Deep tunnelling of CD₃ in 2-acetylpyridine

The CD₃ group of 2-acetylpyridine (SMILES CC(=O)c1ccccn1), with the dihedral O–C–C–N near 180°, turns about its C–C bond. In cm⁻¹, on 2π-periodic functions,

H = −2.67 d²/dφ² + V, V = 383(1 − cos 3φ)/2 − 14(1 − cos 6φ)/2.

V was fitted to MP2/def2-TZVP energies along a relaxed scan, and F = 2.67 comes from the reduced moment of inertia; the rounded numbers define H.

The ground state, of energy E₀, has period 2π/3. The lowest level whose state gains a phase exp(2πi/3) over that angle lies higher by δ. Bound δ without subtracting two energies. All claims are about this model, not about experiment.

Bounds on E₀, δ and the integrals M and R are rounded outwards (lower ones down, upper ones up), but the tabulated q± and ψ± to the nearest. Ratios, percentages and bounds on δ come from the printed numbers.

Put θ = 3φ, let ψ be the ground state, and write M = ∫ψ² dθ and R = ∫ψ⁻² dθ over one period. Write the other state as fψ, with f(θ + 2π) = exp(2πi/3)f(θ). Then δ = min 24.03∫ψ²|f′|²/∫ψ²|f|². Over any period f changes by √3|f|, so by Cauchy–Schwarz 3|f|² ≤ R∫ψ²|f′|², and δ ≥ 72.09/(MR). Since 4·14 < 383, V rises all the way from θ = 0 to π, and ψ falls. Now try f = 1 + (exp(2πi/3) − 1)t, with t(θ) = R⁻¹∫₀^θ ψ⁻². It has |f|² = 1 − 3t(1 − t), and ψ²t ≤ θ/R up to π, so ∫ψ²|f|² ≥ M − 3π²/R and δ ≤ 72.09/(MR − 3π²).

A rough E₀ is enough. With c = cos θ, exp(1.74c) has local energy 104.7468 − 149.6878c + 86.75323c² ≥ 40.1, which is Barta's lower bound. The state cos^6(θ/2) has ⟨c⟩ = 6/7 and energy 24.03·6²/44 + 383/14 − 14·13/(7·8) ≈ 19.66 + 27.36 − 3.25. So 40.1 ≤ E₀ ≤ 43.8.

Start at the barrier top with ψ = 1, ψ′ = 0, and follow ψ″ = qψ, q = (V − E₀)/24.03, into the well. By Sturm's comparison a larger q makes ψ larger. On 8 steps of 22.5°, use q₊ = (max V − 40.1)/24.03 or q₋ = (min V − 43.8)/24.03, with values of ψ± at each step's end:

θ | V | q₋ | q₊ | ψ₋ | ψ₊
180° to 157.5° | 383.0 to 366.4 | 13.42 | 14.27 | 2.23 | 2.32
157.5° to 135° | 366.4 to 319.9 | 11.49 | 13.58 | 8.29 | 9.50
135° to 112.5° | 319.9 to 252.8 | 8.699 | 11.64 | 28.2 | 37.6
112.5° to 90° | 252.8 to 177.5 | 5.564 | 8.853 | 79.1 | 129
90° to 67.5° | 177.5 to 106.3 | 2.600 | 5.718 | 177 | 367
67.5° to 45° | 106.3 to 49.1 | 0.2201 | 2.753 | 306 | 830
45° to 22.5° | 49.1 to 12.5 | −1.301 | 0.3741 | 405 | 1460
22.5° to 0° | 12.5 to 0.0 | −1.823 | −1.147 | held | 1980

The first entries are cosh(3.664π/8) and cosh(3.778π/8). ψ₋ is held constant from the step on which it would turn down, since the true ψ keeps rising. Integrating exactly, M ≤ 2∫ψ₊² ≤ 3800000 and R ≤ 2∫ψ₋⁻² ≤ 0.549, which already proves δ ≥ 3.45×10⁻⁵ cm⁻¹. The table refines the steps, and its starred rows use 43.46 ≤ E₀ ≤ 43.462, from 9 plane waves and a Schur complement.

steps | M | R | δ | upper/lower | time
8 | [294000, 3800000] | [0.530, 0.549] | [3.45×10⁻⁵, 0.000463] | 13 | 1 ms
20 | [642000, 1960000] | [0.5312, 0.5384] | [6.83×10⁻⁵, 0.000212] | 3.1 | 2 ms
100 | [948000, 1360000] | [0.5321, 0.5360] | [9.88×10⁻⁵, 0.000143] | 1.45 | 8 ms
500 | [1020000, 1260000] | [0.5324, 0.5356] | [0.000106, 0.000133] | 1.25 | 30 ms
2500 | [1040000, 1240000] | [0.5325, 0.5356] | [0.000108, 0.000131] | 1.21 | 200 ms
2500* | [1055800, 1064100] | [0.535213, 0.535246] | [0.0001265, 0.0001276] | 1.0087 | 200 ms
20000* | [1059400, 1060600] | [0.5352269, 0.5352324] | [0.00012699, 0.00012715] | 1.0013 | 1.5 s

At 2500 steps the rough E₀ accounts for 95% of ln(upper/lower). In the end E₀ is known to 0.002 cm⁻¹ and δ to 1.6×10⁻⁷, or 0.13% of itself; subtraction would need both levels to 9 digits (uncertified, it gives 0.00012707). Half a tunnelling period of the CD₃ group in 2-acetylpyridine is about 1.3×10⁻⁷ s. Mathieu's deep-well formula 144.18·√(2/π)·s^(3/4)·exp(−4√s), with s = 383/24.03 ≈ 15.9384 and the term −14(1 − cos 6φ)/2 ignored, gives 0.000107, or 0.843 times the lower bound.

Gaps and ratios use the printed bounds unless stated. Intermediate decimals and uncertified values are each rounded from full precision. The final bounds are the row with 20000 steps, and the worked staircase is the first row.